Slicing a valley into transverse oscillators

(a) A particle in two dimensions has H = −∇² + V with V = x⁴/2 − 3x + (y − x²/2)² (ħ²/2m = 1). E₀ is its lowest energy. Bound E₀ from below by solving for y at fixed x, and from above by a trial state.
(b) As in (a), with V = x⁴/2 − 3x + 64(y − x²/2)².

Bounds are rounded outwards (lower ones down, upper ones up). Gaps and percentages come from the rounded numbers as printed.

(a) At fixed x the y oscillator has energy at least 1. So E₀ is at least the lowest level of a particle on the line, for which now V = x⁴/2 − 3x + 1. For real W(x), integrating ‖ψ′ + Wψ‖² by parts gives H = A†A + U, with A = d/dx + W and U = V + W′ − W². As A†A ≥ 0, E₀ ≥ inf U, and a number lies under U if the difference can be written with no negative term.

With W = ax², U = (1/2 − a²)x⁴ + (2a − 3)x + 1, and inf U is largest near a = 0.500. For W = x²/2,
  W′ = x and W² = x⁴/4
  U = x⁴/4 − 2x + 1
  U + 9/10 = x⁴/4 − 2x + 19/10 = (1/4)(x² − 8/5)² + (4/5)(x − 5/4)² + 1/100 ≥ 0
so E₀ ≥ −9/10 = −0.9.

With W = bx² + a, U = (1/2 − b²)x⁴ − 2abx² + (2b − 3)x + 1 − a², and inf U is largest near a = −0.606 and b = 0.707. For W = 7x²/10 − 3/5,
  W′ = 7x/5 and W² = 49x⁴/100 − 21x²/25 + 9/25
  U = x⁴/100 + 21x²/25 − 8x/5 + 16/25
  U + 1/8 = x⁴/100 + 21x²/25 − 8x/5 + 153/200 = (128/153)(x − 153/160)² + x⁴/100 + 13x²/3825 ≥ 0
so E₀ ≥ −1/8 > −0.13.

With W = kx² + bx + a, U = (1/2 − k²)x⁴ − 2bkx³ − (2ak + b²)x² + (−2ab + 2k − 3)x − a² + b + 1, and inf U is largest near a = −1.18, b = 0.668 and k = 0.543. For W = 17x²/30 + 19x/30 − 7/6,
  W′ = 17x/15 + 19/30 and W² = 289x⁴/900 + 323x³/450 − 829x²/900 − 133x/90 + 49/36
  U = 161x⁴/900 − 323x³/450 + 829x²/900 − 7x/18 + 49/180
  U − 1/5 = (161/900)(x² − 323x/161 + 1/2)² + (9/1100)(x − 11/6)² + 1864x²/132825 ≥ 0
so E₀ ≥ 1/5 = 0.2.

Upper bound, in the plane. Under ψ², let x and y − κx²/2 be independent Gaussians with variances α and β, and means x₀ and 0. The Gaussian has ⟨H⟩ = 1/(4α) + 1/(4β) + κ²(x₀² + α)/(4β) + x₀⁴/2 + 3x₀²α + 3α²/2 − 3x₀ + β + (1 − κ)²(x₀⁴/4 + 3x₀²α/2 + 3α²/4), and α = 3/10, β = 3/5, κ = 3/5 and x₀ = 4/5 give E₀ ≤ 5/6 + 5/12 + 141/1000 − 7421/5000 + 3/5 + 4579/62500 = 18127/31250 < 0.59.

So 0.20 ≤ E₀ ≤ 0.59, a gap of 13% of the zero-point energy (3.01). Numerically (uncertified) E₀ ≈ 0.438. On the same scale the lower bounds −0.90, −0.13 and 0.20 miss it by 44%, 19% and 7.9%, and the upper by 5.0%. The problem on the line has its level near 0.281, so slicing causes 66% of the best lower bound's miss.

(b) At fixed x the y oscillator has energy at least 8. So E₀ is at least the lowest level of a particle on the line, for which now V = x⁴/2 − 3x + 8.

With W = ax², U = (1/2 − a²)x⁴ + (2a − 3)x + 8, and inf U is largest near a = 0.500. For W = x²/2,
  W′ = x and W² = x⁴/4
  U = x⁴/4 − 2x + 8
  U − 73/12 = x⁴/4 − 2x + 23/12 = (1/4)(x² − 8/5)² + (4/5)(x − 5/4)² + 2/75 ≥ 0
so E₀ ≥ 73/12 > 6.08.

With W = bx² + a, U = (1/2 − b²)x⁴ − 2abx² + (2b − 3)x + 8 − a², and inf U is largest near a = −0.606 and b = 0.707. For W = 2x²/3 − 2/3,
  W′ = 4x/3 and W² = 4x⁴/9 − 8x²/9 + 4/9
  U = x⁴/18 + 8x²/9 − 5x/3 + 68/9
  U − 27/4 = x⁴/18 + 8x²/9 − 5x/3 + 29/36 = (25/29)(x − 29/30)² + x⁴/18 + 7x²/261 ≥ 0
so E₀ ≥ 27/4 = 6.75.

With W = kx² + bx + a, U = (1/2 − k²)x⁴ − 2bkx³ − (2ak + b²)x² + (−2ab + 2k − 3)x − a² + b + 8, and inf U is largest near a = −1.18, b = 0.668 and k = 0.543. For W = x²/2 + x/2 − 1,
  W′ = x + 1/2 and W² = x⁴/4 + x³/2 − 3x²/4 − x + 1
  U = x⁴/4 − x³/2 + 3x²/4 − x + 15/2
  U − 7 = x⁴/4 − x³/2 + 3x²/4 − x + 1/2 = (x − 1)²(x²/4 + 1/2) ≥ 0
so E₀ ≥ 7.

Upper bound, in the plane. The Gaussian has ⟨H⟩ = 1/(4α) + 1/(4β) + κ²(x₀² + α)/(4β) + x₀⁴/2 + 3x₀²α + 3α²/2 − 3x₀ + 64β + (1 − κ)²(16x₀⁴ + 96x₀²α + 48α²), and α = 1/4, β = 1/15, κ = 5/6 and x₀ = 1/3 give E₀ ≤ 1 + 15/4 + 1625/1728 − 2117/2592 + 64/15 + 475/2916 < 9.31.

So 7.00 ≤ E₀ ≤ 9.31, a gap of 20% of the zero-point energy (11.7). Numerically (uncertified) E₀ ≈ 9.077. On the same scale the lower bounds 6.08, 6.75 and 7.00 miss it by 26%, 20% and 18%, and the upper by 2.0%. The problem on the line has its level near 7.281, so slicing causes 86% of the best lower bound's miss.